Do 6dσ and 6fσ cross in NLi⁹⁺?

An electron in ℝ³ has H = −½Δ − 7/r_A − 3/r_B in atomic units, with A and B fixed R apart. In ξ = (r_A+r_B)/R and η = (r_B−r_A)/R, the level 6dσ has axial angular momentum m = 0, 3 nodes in ξ and 2 nodes in η, and 6fσ has m = 0, 2 nodes in ξ and 3 nodes in η (the names are those of the united atom). Are their energies E(R) ever equal?

Bounds are rounded outwards (lower ones down, upper ones up). The column "apart by at least" and the percentage come from the printed bounds.

6dσ starts from charge 10's 6d as −25/18 − (5/27)R². 4sσ, 5pσ and 6dσ never cross, so at large R they end at −49/32 (n = 4 on A), −49/50 (n = 5 on A) and −49/72 (n = 6 on A), 6dσ with parabolic numbers n₁ = 3, n₂ = 2. There it is about −49/72 − 3/R + 27/(7R²).
6fσ starts from charge 10's 6f as −25/18 − (5/81)R². 3sσ, 4pσ, 5dσ and 6fσ never cross, so at large R they end at −49/18 (n = 3 on A), −49/32 (n = 4 on A), −49/50 (n = 5 on A) and −49/72 (n = 6 on A), 6fσ with parabolic numbers n₁ = 2, n₂ = 3. There it is about −49/72 − 3/R − 27/(7R²).
These series put 6dσ lower at small R and 6fσ lower at large R.

With E = −2p²/R², 2r_Ar_B(H−E) is the sum of X = −∂(ξ²−1)∂ + p²(ξ²−1) − 10Rξ on ξ > 1 and Y = −∂(1−η²)∂ + p²(1−η²) − 4Rη on |η| < 1. 6dσ pairs X's fourth eigenvalue α with Y's third β, and 6fσ the third with the fourth. As α + β grows with p and vanishes at the level, a level is above a trial energy exactly when its α + β > 0 there. On Laguerre and Legendre series, X and Y are diagonal plus a sum of squares. Dropping the squares beyond a cut gives exact floors under α and β, and zeroing the coefficients beyond it gives ceilings.
At R = 1 and p = 0.87, 6dσ has α ≤ −6.98 and β ≤ 6.75, so α + β ≤ −0.23; 6fσ has α ≥ −12.1 and β ≥ 12.5, so α + β ≥ 0.4. So 6dσ < −2(0.87/1)² < 6fσ.
At R = 1.5 and p = 1.32, 6dσ has α ≥ −7.0 and β ≥ 7.6, so α + β ≥ 0.6; 6fσ has α ≤ −13.7 and β ≤ 13.3, so α + β ≤ −0.4. So 6fσ < −2(1.32/1.5)² < 6dσ.
Hence they cross between 1 and 1.5. At 1.5, cuts at N Laguerre and L Legendre terms give:
N | L | 6fσ | 6dσ | apart by at least | time
5 | 5 | [−1.68, −1.58] | [−1.74, −1.48] | overlap | 5 ms
6 | 5 | [−1.677, −1.585] | [−1.541, −1.497] | 0.044 | 5 ms
7 | 7 | [−1.5968, −1.5963] | [−1.4985, −1.4984] | 0.0978 | 5 ms

Bisecting [1, 1.5], with cuts that enclose each level to 1/30 of their difference before rounding:
R | 6dσ | 6fσ | lower | N, L (each the larger of the two levels')
1.2 | [−1.5299, −1.5296] | [−1.5213, −1.5210] | 6dσ | 8, 7
1.4 | [−1.511, −1.510] | [−1.574, −1.573] | 6fσ | 7, 7
1.3 | [−1.522, −1.521] | [−1.549, −1.547] | 6fσ | 7, 7
1.25 | [−1.5260, −1.5257] | [−1.5347, −1.5344] | 6fσ | 7, 7
1.22 | [−1.5282, −1.5281] | [−1.5265, −1.5264] | 6dσ | 8, 8
1.24 | [−1.5266, −1.5265] | [−1.5320, −1.5317] | 6fσ | 7, 7
1.23 | [−1.5274, −1.5273] | [−1.5292, −1.5290] | 6fσ | 7, 8
1.225 | [−1.5277894, −1.5277891] | [−1.5277808, −1.5277806] | 6dσ | 9, 9
1.228 | [−1.5276, −1.5275] | [−1.5286, −1.5285] | 6fσ | 7, 8
A crossing lies in [1.225, 1.228], a range of 0.24%. The product RE falls as R grows, by the virial theorem, so the energy there is between 1.228×(−1.5276)/1.225 ≥ −1.5314 and 1.225×(−1.5277)/1.228 ≤ −1.5239, using long cuts for 6dσ's floor at 1.228 and its ceiling at 1.225.

There, uncertified, 6dσ has kinetic energy 1.43, ⟨ξ⟩ = 3.06 and ⟨η⟩ = −0.25 in its eigenfunctions of X and Y, and 6fσ has 1.86, 2.83 and −0.11, so the slopes differ by 0.43/1.23 ≈ 0.35. Both have m = 0, yet the non-crossing rule fails, because α is a further conserved quantity: about −7.13 for 6dσ and −12.8 for 6fσ.

Since RE falls, on a stretch [x, y] the difference 6dσ − 6fσ is at least (y × 6dσ's floor at y − x × 6fσ's ceiling at x)/y:
on [2.45, 3], (2.45×1.64 − 3×1.3)/3 ≥ 0.0393;
on [2.1, 2.45], (2.1×1.65 − 2.45×1.37)/2.45 ≥ 0.0442;
on [1.86, 2.1], (1.86×1.64 − 2.1×1.42)/2.1 ≥ 0.0325;
on [1.7, 1.86], (1.7×1.62 − 1.86×1.45)/1.86 ≥ 0.0306;
on [1.59, 1.7], (1.59×1.61 − 1.7×1.48)/1.7 ≥ 0.0258;
on [1.505, 1.59], (1.505×1.59 − 1.59×1.49)/1.59 ≥ 0.0150;
on [1.5, 1.505], (1.5×1.596 − 1.505×1.498)/1.505 ≥ 0.0926.
That excludes a crossing from 1.5 to 3.